Two strictly correlated electrons in a double dot

In continuous three-dimensional space, the density ρ is a sum of normalized Gaussians ∝ exp(−a|r − R|²) with centres R on the z axis: weight 1.75 with a = 1 at z = 0 and weight 0.25 with a = 2 at z = 2. At distance d the two electrons repel with 1/d. V is the least mean repulsion of any plan, a joint distribution of their positions with density ρ.

Bounds on V are rounded outwards (lower ones down, upper ones up). Percentages come from the printed numbers.

Let s be the distance from the z axis. Each electron has ⟨z⟩ = 0.25, a variance of 0.906 in z, and ⟨s²⟩ = 0.938. The mean d² is at most 4(0.906 + 0.938), which would need a fixed centre of mass. As 1/d is falling and convex in d², V ≥ 0.368, which misses by 9.3% of V (in percentages, the best upper bound below stands for V). Independent electrons would repel by 0.736 (uncertified).

Putting them on opposite sides of the axis keeps ρ and maximizes d² = (z − z′)² + (s + s′)², which leaves a transport problem in the half-plane of (z, s). On a mesh, a plan that pairs cells gives an upper bound. A bilinear Kantorovich potential with u(r) + u(r′) ≤ 1/d everywhere gives V ≥ ∫ρu. Both allow for the curvature of 1/d, at most 2/d³, inside the cells, and for the density beyond the mesh.
cells | V ≥ | V ≤ | gap/V | time
18×6 | 0.349 | 0.413 | 16% | 0.2 s
30×10 | 0.3942 | 0.4080 | 3.4% | 0.4 s
48×16 | 0.4028 | 0.4066 | 0.94% | 2 s
72×24 | 0.40473 | 0.40608 | 0.33% | 14 s
108×36 | 0.40531 | 0.40588 | 0.14% | 140 s

Moving the dots, with their shapes fixed (72×24 cells):
centres | V ≥ | V ≤
0, 0.5 | 0.4544 | 0.4561
0, 1 | 0.4397 | 0.4414
0, 3 | 0.3788 | 0.3801

The rest is uncertified, from the finest mesh. For an electron at a given z, the table has the density per unit length, the mean number to its left, its partner's mean position and distance, u on and off the axis, and half the Hartree potential on the axis, which an independent partner would give. Only the potentials' slopes are comparable.
z | per length | number to the left | partner's z | distance | u, s = 0 | u, s = 0.9 | ½v_H
−1 | 0.36 | 0.14 | 0.9 | 2.4 | 0.215 | 0.166 | 0.78
−0.5 | 0.77 | 0.42 | 1.1 | 2.5 | 0.286 | 0.229 | 0.96
0 | 0.99 | 0.88 | 0.8 | 2.5 | 0.349 | 0.263 | 1.05
0.5 | 0.77 | 1.33 | −0.6 | 2.4 | 0.348 | 0.248 | 0.99
1 | 0.39 | 1.62 | −0.7 | 2.4 | 0.266 | 0.197 | 0.86
1.5 | 0.23 | 1.76 | −0.6 | 2.5 | 0.185 | 0.136 | 0.73
2 | 0.22 | 1.87 | −0.4 | 2.7 | 0.112 | 0.075 | 0.63
2.5 | 0.12 | 1.96 | −0.1 | 2.8 | 0.045 | 0.017 | 0.52

The plan has a correlation coefficient of −0.57 along the axis and −0.77 across it. Its mean d² is 6.159, against the limit of 7.38, and d has mean 2.476 and spread 0.17. With 1.62 electrons below z = 1, both lie on one side of it with probability 0.62; the least possible is 0.62, and independence gives 0.69.